Four strictly correlated electrons in a row of two model atoms

On a continuous line, the density ρ is a sum of normalized peaks, with weights 1.9 for exp(−2|x|) and 2.1 for exp(−1.5|x − 4|). Pairs at distance d repel with w = 1/d. V is the least mean repulsion of any plan, a joint distribution of the four positions with density ρ.

Bounds on the repulsion are rounded outwards (lower ones down, upper ones up), but the terms of a sum to the nearest. Gaps come from the printed numbers.

Let N(x) be the mean number to the left of x. For falling, convex w, Seidl's plan is optimal (Colombo, De Pascale and Di Marino): draw t uniformly from (0, 1), and put the electrons where N(x) = t, t + 1, t + 2 and t + 3. It keeps the count in every interval as steady as whole numbers allow. Here the electrons' territories meet at x = 0.03, 2.48 and 4.03.

To bound its energy, cut t into K equal slices. Since w is convex, a pair's mean repulsion in a slice is at least w at its mean distance (Jensen), and at most the chord of w there, drawn across all distances that the positions' ranges allow (w at the least, if they are unbounded). For K = 5, with the chords from unrounded positions:
t | ranges of the positions | mean positions | repulsion ≥ | ≤
0 to 0.2 | −∞ to −0.78, 0.03 to 0.15, 2.48 to 3.17, 4.03 to 4.18 | −1.2818, 0.0854, 2.8777, 4.1043 | 0.731 + 0.240 + 0.186 + 0.358 + 0.249 + 0.815 ≥ 2.57 | 3.29
0.2 to 0.4 | −0.78 to −0.43, 0.15 to 0.32, 3.17 to 3.51, 4.18 to 4.37 | −0.59, 0.23, 3.35, 4.27 | 1.220 + 0.254 + 0.206 + 0.321 + 0.248 + 1.087 ≥ 3.33 | 3.56
0.4 to 0.6 | −0.43 to −0.23, 0.32 to 0.57, 3.51 to 3.73, 4.37 to 4.64 | −0.326, 0.431, 3.625, 4.499 | 1.321 + 0.253 + 0.207 + 0.313 + 0.246 + 1.144 ≥ 3.48 | 3.71
0.6 to 0.8 | −0.23 to −0.09, 0.57 to 1.07, 3.73 to 3.90, 4.64 to 5.11 | −0.16, 0.78, 3.82, 4.85 | 1.064 + 0.251 + 0.200 + 0.329 + 0.246 + 0.971 ≥ 3.06 | 3.30
0.8 to 1 | −0.09 to 0.03, 1.07 to 2.48, 3.90 to 4.03, 5.11 to ∞ | −0.0294, 1.7230, 3.9667, 5.7722 | 0.5706 + 0.2502 + 0.1724 + 0.4457 + 0.2470 + 0.5539 ≥ 2.23 | 2.97

Averaging over the slices, with the last upper bound standing for V in gap/V:
K | V ≥ | V ≤ | gap/V | time
1 | 2.77 | no bound | – | 0.02 s
2 | 2.79 | 5.58 | 94% | 0.02 s
5 | 2.934 | 3.366 | 14% | 0.02 s
20 | 2.978 | 3.015 | 1.2% | 0.07 s
100 | 2.98247 | 2.98533 | 0.096% | 0.3 s
500 | 2.98276 | 2.98307 | 0.010% | 2 s

The dual certificate is the Kantorovich potential u, whose slope at x is the leftward force from the other electrons when one is at x. With u(−∞) = 0, uncertified and from unrounded positions:
x | ρ | N(x) | the others | u′ | u
−2 | 0.035 | 0.018 | 0.0, 2.6, 4.0 | 0.32 | 0.88
−1.5 | 0.095 | 0.048 | 0.1, 2.7, 4.1 | 0.50 | 1.08
−1 | 0.26 | 0.129 | 0.1, 3.0, 4.1 | 0.92 | 1.42
−0.5 | 0.70 | 0.351 | 0.3, 3.4, 4.3 | 1.79 | 2.09
0 | 1.9 | 0.953 | 2.2, 4.0, 6.1 | 0.31 | 2.82
0.5 | 0.71 | 1.556 | −0.3, 3.7, 4.6 | −1.53 | 2.24
1 | 0.27 | 1.783 | −0.1, 3.9, 5.1 | −0.65 | 1.71
1.5 | 0.13 | 1.877 | 0.0, 4.0, 5.4 | −0.19 | 1.52
2 | 0.11 | 1.935 | 0.0, 4.0, 5.9 | 0.07 | 1.49
2.5 | 0.18 | 2.004 | −2.7, 0.0, 4.0 | 0.22 | 1.58
3 | 0.36 | 2.132 | −1.0, 0.1, 4.1 | 0.61 | 1.77
3.5 | 0.75 | 2.395 | −0.4, 0.3, 4.4 | 1.16 | 2.22
4 | 1.6 | 2.950 | 0.0, 2.1, 6.0 | −0.10 | 2.65
4.5 | 0.74 | 3.504 | −0.3, 0.4, 3.6 | −1.43 | 2.09
5 | 0.35 | 3.766 | −0.1, 0.9, 3.9 | −0.88 | 1.50
5.5 | 0.17 | 3.889 | 0.0, 1.6, 4.0 | −0.52 | 1.16
6 | 0.078 | 3.948 | 0.0, 2.1, 4.0 | −0.34 | 0.95
6.5 | 0.037 | 3.975 | 0.0, 2.3, 4.0 | −0.24 | 0.81
7 | 0.017 | 3.988 | 0.0, 2.4, 4.0 | −0.18 | 0.70

Moving the peaks, with their shapes fixed (K = 200):
centres | V ≥ | V ≤
0, 2 | 4.2542 | 4.2556
0, 3 | 3.3985 | 3.3997
0, 6 | 2.6060 | 2.6071
0, 8 | 2.4323 | 2.4335